Weighted clusters for the spin-1/2 XY model in a field on the square lattice, Δ = 0, h = 0.4

Spins 1/2 sit on the infinite square lattice. Its 2D cell has one site (A), and A(1,0) is A shifted by (1,0) cells. Each cell's two bonds are equivalent, with J = 1: A–A(1,0), A–A(0,1).
H = Σ J (SˣᵢSˣⱼ + SʸᵢSʸⱼ + Δ SᶻᵢSᶻⱼ) − h Σ Sᶻᵢ counts each bond once, with Δ = 0, h = 0.4 and ħ = 1. Bound the ground-state energy per site, e.

Bounds are rounded outwards (lower ones down, upper ones up), and a tiny safety margin can shift even round values. Unless stated otherwise, gaps and percentages come from the printed numbers.

Let t be the mean of ⟨SˣSˣ + SʸSʸ⟩ over the bonds, z that of ⟨SᶻSᶻ⟩ over the bonds and m that of ⟨Sᶻ⟩ over the sites. Then e = 2t − 0.4 m. Let each bond take the field 0.1 |J| from each end. One bond splits by its total Sᶻ, with levels −0.5, 0.5, −0.1, 0.1. Term by term, e ≥ −2 × 0.5 = −1.0000.

Any state bounds e from above. These repeat a unit along the given cell vectors, perhaps with commuting or disjoint gates on top, so that interval arithmetic can evaluate them on the infinite lattice.
optimized unit | repeated by | e ≤
two unentangled spins | (1,1) (1,−1) | −0.52 + 10⁻⁶
two spins with 4 commuting gates exp(−iθSᶻSᶻ), one a bond, in local axes | (1,1) (1,−1) | −0.5564
one 16-site cluster | (4,0) (0,4) | −0.5517
one 16-site cluster joined by three 4-site gates | (4,0) (0,4) | −0.5620

For Anderson's cluster bound, spread one cell's total couplings, 2 for t, 0 for z and −0.4 for m, over the matching terms in a cluster, to make an operator W. Averaged over its symmetry copies, ⟨W⟩ = e in the ground state, so e ≥ λ for its lowest eigenvalue λ. The weights can be tuned, and other terms added with weights that cancel over equivalent places, since neither changes that average. These are six of 37 clusters tried with tuned weights, each the best trade-off of bound and simplicity in its size range, except IV, picked as a weaker contrast:
I, A with its four neighbours: A, A(1,0), A(−1,0), A(0,1), A(0,−1)
II, A with its four neighbours and two further sites: A, A(−1,0), A(1,0), A(0,1), A(0,−1), A(−1,1), A(−1,−1)
III, a bond with its six neighbours: A, A(1,0), A(−1,0), A(2,0), A(0,1), A(0,−1), A(1,1), A(1,−1)
IV, A with its four neighbours and four further sites: A, A(1,0), A(−1,0), A(0,1), A(0,−1), A(2,0), A(−2,0), A(0,2), A(0,−2)
V, a square with its eight neighbours: A, A(1,0), A(1,1), A(0,1), A(−1,0), A(0,−1), A(2,0), A(1,−1), A(−1,1), A(0,2), A(2,1), A(1,2)
VI, a square with its eight neighbours and two further sites: A, A(1,0), A(1,1), A(0,1), A(−1,0), A(1,2), A(−1,1), A(0,2), A(0,−1), A(2,1), A(2,0), A(1,−1), A(−1,−1), A(2,2)

The table has certified lower bounds on e, with the number of free weights in brackets. The gap is from a row's best bound to the best trial state's energy, relative to that energy's magnitude, 0.5620.
cluster | sites | bonds | equal weights | tuned weights | added pair terms | added three-site terms | gap | seconds
I | 5 | 4 | −0.6524 | −0.6401 (1) | none free | none free | 14% | 0.2
II | 7 | 8 | −0.6437 | −0.6151 (12) | −0.6069 (22) | −0.6063 (77) | 7.9% | 0.8
III | 8 | 9 | −0.6321 | −0.6003 (8) | −0.5979 (14) | −0.5977 (47) | 6.4% | 1
IV | 9 | 8 | −0.6811 | −0.6112 (4) | −0.6019 (6) | −0.6018 (14) | 7.1% | 2
V | 12 | 16 | −0.6137 | −0.5874 (5) | −0.5853 (11) | −0.5852 (61) | 4.1% | 14
VI | 14 | 20 | −0.6045 | −0.5845 (12) | −0.5805 (44) | not run | 3.3% | 34
On VI, tuned weights close 47% of the gap from −0.6045 and added pair terms 9.4%. The 8 sites of III beat the 9 of IV by 0.0041.

Number the sites of V from 1 to 12. Each row's terms share its weight evenly.
for | terms | equal weight | mean in a ground state of that W | tuned weight
t | 1–2, 1–4, 2–3, 3–4 | 0.5 | −0.263 | 1.46
t | 1–5, 1–6, 2–7, 2–8, 3–11, 3–12, 4–9, 4–10 | 1 | −0.279 | 0.68
t | 5–9, 6–8, 7–11, 10–12 | 0.5 | −0.340 | −0.14
z | 1–2, 1–4, 2–3, 3–4 | 0 | −0.037 | −0.62
z | 1–5, 1–6, 2–7, 2–8, 3–11, 3–12, 4–9, 4–10 | 0 | −0.053 | 0.43
z | 5–9, 6–8, 7–11, 10–12 | 0 | −0.097 | 0.19
m | 1, 2, 3, 4 | −2/15 | 0.059 | −0.29
m | 5, 6, 7, 8, 9, 10, 11, 12 | −4/15 | 0.096 | −0.11
Equal weights let t be −0.340 on 5–9 but −0.263 on the equivalent 1–2. Tuning gives these two terms the weights −0.035 and 0.37, and both means become −0.277 in a mixture of the tuned W's lowest states. For total Sᶻ = −1, 0, 1, 2, 3, W's lowest levels are −0.5638, −0.5826, −0.5874, −0.5810, −0.5598, and no other sector goes below the least of them. With these rounded weights, interval Cholesky factorization proves W ≥ −0.5875, so e ≥ −0.5875. The table's −0.5874 comes from a separate certificate, with the weights tuned to seven decimals.

That optimum still tells apart operators that the lattice makes equivalent. Added terms equalize the sets (a) and (b) in turn, each the best of up to four tried, using four of the six further free weights.
set | added terms | mean just before its turn | weight
(a) | Sᶻ₁Sᶻ₃, Sᶻ₂Sᶻ₄ | −0.011 | −0.467
(a) | Sᶻ₁Sᶻ₈, Sᶻ₂Sᶻ₁₁, Sᶻ₃Sᶻ₇, Sᶻ₄Sᶻ₁₂, Sᶻ₄Sᶻ₅, Sᶻ₂Sᶻ₆, Sᶻ₁Sᶻ₉, Sᶻ₃Sᶻ₁₀ | 0.001 | 0.475
(a) | Sᶻ₅Sᶻ₆, Sᶻ₇Sᶻ₈, Sᶻ₉Sᶻ₁₀, Sᶻ₁₁Sᶻ₁₂ | −0.009 | −0.008
(b) | SˣSˣ + SʸSʸ on 1–3, 2–4 | 0.242 | −0.474
(b) | SˣSˣ + SʸSʸ on 1–8, 1–9, 2–6, 2–11, 3–7, 3–10, 4–5, 4–12 | 0.245 | 0.387
(b) | SˣSˣ + SʸSʸ on 5–6, 7–8, 9–10, 11–12 | 0.250 | 0.087
The eight earlier weights are now 1.022, 1.045, −0.067, −0.206, 0.068, 0.138, −0.298, −0.102. With this rounding, W ≥ −0.5855, so e ≥ −0.5855, a gain of 0.002. With unrounded weights, the two steps bring 51% and 49% of the gain. The table's −0.5853 comes from a separate certificate, with all eleven free weights tuned to seven decimals.

The best lower bound is the table's entry for VI with added pair terms, whose certificate isn't printed. So −0.5805 ≤ e ≤ −0.5620, which is 0.0420 to 0.0605 below the unentangled state's −0.52. Diagonalizing 16 sites with periods (4,0) (0,4) gives an uncertified −0.5779.
uncertified mean | optimum of cluster VI | best trial state | difference × coefficient in e
t | −0.2737 | −0.2641 | 0.0192
z | −0.0366 | −0.0311 | 0.0000
m | 0.0824 | 0.0844 | −0.0008
The last column adds up to 0.0184, which differs from cluster VI's gap of 0.0185 owing to rounding.

Retuning cluster V, without added terms, at other values of h gives these bounds, beside its uncertified means:
h | e ≥ | t | z | m
0 | −0.5713 | −0.29 | −0.05 | 0.00
0.2 | −0.5736 | −0.28 | −0.05 | 0.04
0.6 | −0.6065 | −0.27 | −0.03 | 0.12
0.8 | −0.6370 | −0.25 | −0.01 | 0.17
1.2 | −0.7211 | −0.21 | 0.03 | 0.25
Used as a trial state at another h, the original ground state has energy e + (−m)(h − 0.4), which can't be below that row's bound. Since e ≤ −0.5620, h = 0.8 gives m ≤ (−0.6370 + 0.5620)/(−0.4) ≤ 0.188 and h = 0 gives m ≥ (−0.5713 + 0.5620)/0.4 ≥ −0.024.